Exactly solvable pieces for the spin-1 Heisenberg model on the fluorite net

Spins 1 sit on the infinite fluorite net (eight- and four-coordinated sites). Its 3D cell has three sites (A, B1, B2), and B1(1,0,0) is B1 shifted by (1,0,0) cells. Each cell's eight bonds are equivalent, with J = 1: A–B1, A–B1(1,0,0), A–B1(0,1,0), A–B1(0,0,−1), A–B2, A–B2(0,1,0), A–B2(−1,1,0), A–B2(0,1,1).
H = Σ J Sᵢ·Sⱼ counts each bond once, with ħ = 1. Bound the ground-state energy per site, e.

Decimal bounds are rounded outwards (lower ones down, upper ones up). Gaps and percentages come from the printed numbers.

Let c be the mean of ⟨S·S⟩ over the bonds. There are 8/3 bonds per site, so e = (8/3)c. An operator inequality on a small piece, averaged over its symmetry copies, constrains c in any state. Minimizing e under such constraints gives a lower bound. A piece's sites are numbered as listed, and a sum of spins shares its letter with its quantum number.

Single bonds allow −2 ≤ c ≤ 1, so e ≥ −16/3, with the optimum c = −2.

Stars.
(a) On the eight-arm star {A, B1, B2, B1(1,0,0), B1(0,1,0), B1(0,0,−1), B2(0,1,0), B2(−1,1,0), B2(0,1,1)}, K = S₂+…+S₉ and T = S₁+K give S₁·K = (1/2)T(T+1) − (1/2)K(K+1) − 1, with minimum −9 at (K, T) = (8, 7) (next −8 at (7, 6), then −7 at (6, 5)). Its eight bonds give 8c ≥ −9, which the last optimum's −16 violates.
By (a), e = (1/3)(8c) ≥ −3, now at c = −9/8.

Complete multipartite pieces.
(b) On the square {A, A(1,0,0), B1(1,0,0), B2(0,1,0)} (opposite corners first), K = S₁+S₂, L = S₃+S₄ and T = K+L give K·L = (1/2)T(T+1) − (1/2)L(L+1) − (1/2)K(K+1), with minimum −6 at (K, L, T) = (2, 2, 0) (next −5 at (2, 2, 1)). Its four bonds give 4c ≥ −6, which the last optimum's −9/2 satisfies.
They gain nothing, as c = −9/8 still satisfies the one inequality kept for these pieces.

Trial states give upper bounds.
Put B1 and B2 down and A up in every cell. Then 8 of 8 bonds are antiparallel, so c = −1 and e ≤ −8/3 < −2.6666.
On each antiparallel bond, with i up and j down, now apply exp(−2iθ SˣᵢSʸⱼ), and write s = sin θ, u = cos θ. These gates commute, and a partner of spin S shortens a site's mean spin by u^(2S). Summing 2S over a site's partners gives m = 16 (A) and 8 (B1, B2). With g = uᵐ⁻¹, a gated bond's ⟨S·S⟩ is multiplied by gᵢgⱼ + s(gᵢ + gⱼ):
  c = −u²² − su⁷ − su¹⁵
At s = 0.09, c ≈ −1.08657 and e ≤ −2.8975.

Each row keeps the pieces above it, except in the last column. Gaps run from the exact fractions above to the −2.8975 of the gated state, relative to its magnitude.
pieces added | inequalities kept for these pieces (the strongest for each left side) | e ≥ | gap | e ≥ from these and single bonds
single bonds | 2 | −5.3334 | 84% | −5.3334
stars | 1 | −3.0000 | 3.5% | −3.0000
complete multipartite pieces | 1 | −3.0000 | 3.5% | −4.0000
The last column also rests on:
  for complete multipartite pieces, e = (2/3)(4c) ≥ −4

So −3.0000 ≤ e ≤ −2.8975.